Diffusion coefficient of an exclusion process whose hops depend on four neighbours

Each site of an infinite chain is empty (0) or holds a particle (1). Strings of adjacent sites change at these rates:
001001 ⇌ 000101: 2 both ways
001011 ⇌ 000111: 1 both ways
011001 ⇌ 010101: 1 both ways
011010 ⇌ 010110: 1 both ways
101000 ⇌ 100100: 2 both ways
101001 ⇌ 100101: 1 both ways
101010 ⇌ 100110: 1 both ways
101011 ⇌ 100111: 1 both ways
111000 ⇌ 110100: 1 both ways
111001 ⇌ 110101: 1 both ways
111011 ⇌ 110111: 5 both ways
In equilibrium the sites are independent, and 0, 1 have probabilities 1/4, 3/4. Particles are conserved, so there is no gap: if nothing else is conserved, hydrodynamics predicts that a wave of small wave number k relaxes at the rate Dk². Bound the Green–Kubo coefficient D.

Bounds are rounded outwards (lower ones down, upper ones up). Percentages come from the printed bounds, and the one after “at least” is rounded down.

The density is 3/4, and the particle number's variance per site is χ = 3/16. By the Varadhan–Spohn formula, Dχ is the infimum of ΣPc(d + δG)². The sum is over the forward moves, of probability P, rate c and particle displacement d, and δG is the change in any weighted count G of local patterns. G = 0 gives Dχ ≤ (9/4096)(2) + (27/4096) + (27/4096) + (27/4096) + (9/4096)(2) + (27/4096) + (27/4096) + (81/4096) + (27/4096) + (81/4096) + (243/4096)(5) = 1575/4096, so D ≤ 525/256.

Upper bounds. Let N count a pattern, with * for any site. Scaling one count optimally removes b²/A, where b = ΣPc·d·δG and A = ΣPc·δG². For G = N(1**11) − N(11**1), the flux Pc, in units of 1/1048576, splits by (d, δG) as (1, −2): 486, (1, −1): 18414, (1, 0): 330705, (1, 1): 52380, (1, 2): 1215. The distinct gains from a pattern of up to 5 sites that contains no 0, alone or less its mirror image:
G | b | A | D ≤
N(1*11) | −27/16384 | 0.1425 | 2.051
N(1**11) | 0.01689 | 0.1798 | 2.043
N(1*111) | 243/16384 | 0.1310 | 2.042
N(1*11) − N(11*1) | −27/8192 | 459/8192 | 2.050
N(1**11) − N(11**1) | 0.03378 | 0.07400 | 1.969
N(1*111) − N(111*1) | 243/8192 | 0.09332 | 2.001

Lower bounds. Take other reversible rates a, of either sign, on the same moves, such that forward minus backward rates in a window equal h(window less its last site) − h(window less its first). Then ΣPa·δG = 0 for every G, and Cauchy–Schwarz gives Dχ ≥ (ΣPad)²/Σ(Pa²/c).
With each rule padded to 6 sites, take a = 2 for 001001→000101, 1 for 001011→000111, 2 for 011001→010101, −1 for 011010→010110, 2 for 101000→100100, 4 for 101001→100101, 2 for 101010→100110, 3 for 101011→100111, 1 for 111000→110100, 3 for 111001→110101, 1 for 111011→110111. Then h = 2[**1*1] − [**111] − 2[*1**1] + 2[*1*1*] + [*1*11] − [*111*] − 2[1**1*] + 2[1*1**] + [11*1*] − [111**], where brackets test a pattern. So Dχ ≥ (63/256)²/(0.55459), and D ≥ 0.5824.

Optimizing over all patterns, or all such rates, within a window:
sites | independent choices of a | D ≥ | D ≤ | seconds
2 | – | – | 2.051 | 0.01
3 | – | – | 2.051 | <0.01
4 | – | – | 2.050 | <0.01
5 | – | – | 1.962 | 0.01
6 | 1 | 0.5824 | 1.704 | 0.03
7 | – | – | 1.587 | 0.1
8 | 2 | 0.5910 | 1.515 | 0.5
10 | 9 | 0.7187 | – | 1

So 0.7187 ≤ D ≤ 1.515, a width of 53% of the upper bound. The uncorrelated estimate G = 0 is too high by at least 35%. With the same rates at other densities (a on 8 sites, G on 7):
density | bound from G = 0 | D ≥ | D ≤
1/4 | 0.6758 | 0.4218 | 0.5691
1/2 | 1.063 | 0.5081 | 0.7919
9/10 | 3.479 | 1.325 | 3.280
27/28 | 4.395 | 3.547 | 4.359